16 s and d bosons between the U(5), O(6) and SU(3) limits: the lowest L = 0 level

In the interacting boson model of a nucleus, 16 bosons occupy one s and five d states. With n_d the number of d bosons, d̃_m = (−1)^m d_(−m) and T_k = [d† × d̃] coupled to rank k,
H = 30 n_d − Q·Q + 5 T₄·T₄, Q = d†s + s†d̃ − 0.6 (√7/2) T₂,
in units of the quadrupole strength. Bound E, the lowest energy with angular momentum L = 0.

After allowing for any numerical error, bounds are rounded outwards (lower ones down, upper ones up), and gaps come from the printed numbers. In the pair matrices, diagonal elements are rounded down, and the others away from zero.

Q = 0.4 Q′ + 0.6 Q″ mixes generators of O(6) and SU(3), so Q·Q = 0.4 Q′·Q′ + 0.6 Q″·Q″ − 0.42 T₂·T₂. In the labels σ of O(6) and τ of O(5), Q′·Q′ = σ(σ + 4) − τ(τ + 3), while Q″·Q″ = C/2 − 3L(L + 1)/8 with the SU(3) Casimir C = λ² + μ² + λμ + 3λ + 3μ, and T₂·T₂ = [4n_d(n_d + 5) − 4τ(τ + 3) + L(L + 1)]/14. Also T₄·T₄ = 18n_d(n_d + 5)/35 − [3τ(τ + 3) + L(L + 1)]/14. So at L = 0, H = f − 0.4 σ(σ + 4) − 0.3 C, with f = (1521/35) n_d + (471/175) n_d² − (277/350) τ(τ + 3), and E is at least the sum of the parts' minima. This L allows τ = 0, 3, 6, 9, 12, … with n_d = τ, τ + 2, …, and f is least at n_d = 0, τ = 0. With σ ≤ 16 and C ≤ 32·35 (at λ = 32, μ = 0), E ≥ 0 − 128 − 336 ≥ −464.00. The first two parts both conserve τ, and together are tridiagonal in n_d, since σ(σ + 4) = 16·20 − P†P with P = d̃·d̃ − s². At τ = 0 the diagonal is (−32, 46.48, 26756/175, 50266/175, 78664/175, 4478/7, 150124/175, 1103.92, 1377.92) and the off-diagonal −0.4·(√2400, √5096, √7128, √7920, √7280, √5400, √2856, √608), with no eigenvalue below −36.87. Next, τ = 3 has none below 70.22, τ = 6 none below 219.89 and τ = 9 none below 410.93, nor do the remaining τ. So E ≥ −36.87 − 336 ≥ −372.87.

H is also a sum over 120 pairs, once one-body terms are shared among 15 partners. On the pair states (s², d²) of spin 0, (sd, d²) of spin 2 and d² of spin 4, the pair Hamiltonian, rounded so that its lowest eigenvalues can only fall, is [−0.6667, −4.4722; −4.4722, 21.7226], [0.158, 2.245; 2.245, 10.3955] and 4.7655, with lowest eigenvalues ≥ −1.527, −0.3127 and 4.7655. So E ≥ 120·(−1.527) ≥ −183.24. Fixing ⟨L·L⟩ = 0 gives −157.98. That optimum is no state, since its unrounded moments give ⟨|d†s − s†d̃|²⟩ ≈ −72 and ⟨T₃·T₃⟩ ≈ −5.1.

Squares of one-body operators can't be negative, so they can be subtracted from H first, as can any multiple of L·L, which vanishes in this sector. The best choice, rounded, is O₁†·O₁ + 0.649 L·L, with O₁ = −0.35 d†s + 0.73 s†d̃ + 0.29 (√7/2) T₂. The pair matrices become [−0.7484, −3.3296; −3.3296, 28.6064], [−0.8432, 2.0389; 2.0389, 13.7427] and −1.1205, with lowest eigenvalues ≥ −1.1214, −1.1229 and −1.1205. So E ≥ 120·(−1.1229) ≥ −134.75. Unrounded, the bound is −134.59. Reoptimized, it falls to −141.13 without the squares of rank 2, while any other one kind can be left out to these digits.

The lowest L = 0 states of the three symmetry limits, and diagonalization (915 states), give upper bounds. The relaxations' moments are uncertified.
source | bound on E | ⟨n_d⟩ | ⟨n_d²⟩ | ⟨Q·Q⟩ | ⟨T₄·T₄⟩
U(5) vibrator | ≤ −79.99 | 0 | 0 | 80.00 | 0
O(6) γ-soft rotor | ≤ 105.94 | 7.06 | 54.26 | 336.12 | 46.06
SU(3) rotor | ≤ 277.94 | 10.32 | 110.34 | 426.85 | 79.02
diagonalization | ≤ −131.54 | 1.83 | 6.14 | 224.07 | 7.51
with squares (30 ms) | ≥ −134.59 | 1.86 | 6.53 | 230.75 | 8.09
pairs and L·L (20 ms) | ≥ −157.98 | 0.73 | 11.72 | 230.49 | 10.11
So −134.59 ≤ E ≤ −131.54, with the lower bound from the unrounded squares, which aren't printed. Relative to the quadrupole energy 224.07, the gaps are 148% for the separate Casimirs, 108% for the tridiagonal bound, 12% for pairs with ⟨L·L⟩ fixed and 1.4% with squares.

Two lower bounds and the upper bound, for even L up to 8:
L | tridiagonal | with squares | E ≤
0 | −372.87 | −134.59 | −131.54
2 | −342.68 | −130.69 | −121.70
4 | −308.36 | −121.54 | −105.92
6 | −270.07 | −107.09 | −84.96
8 | −227.88 | −87.32 | −59.30
E(2) − E(0) lies between 0.85 and 12.89, and the ratio [E(4) − E(0)]/[E(2) − E(0)] between 1.01 and 30.15.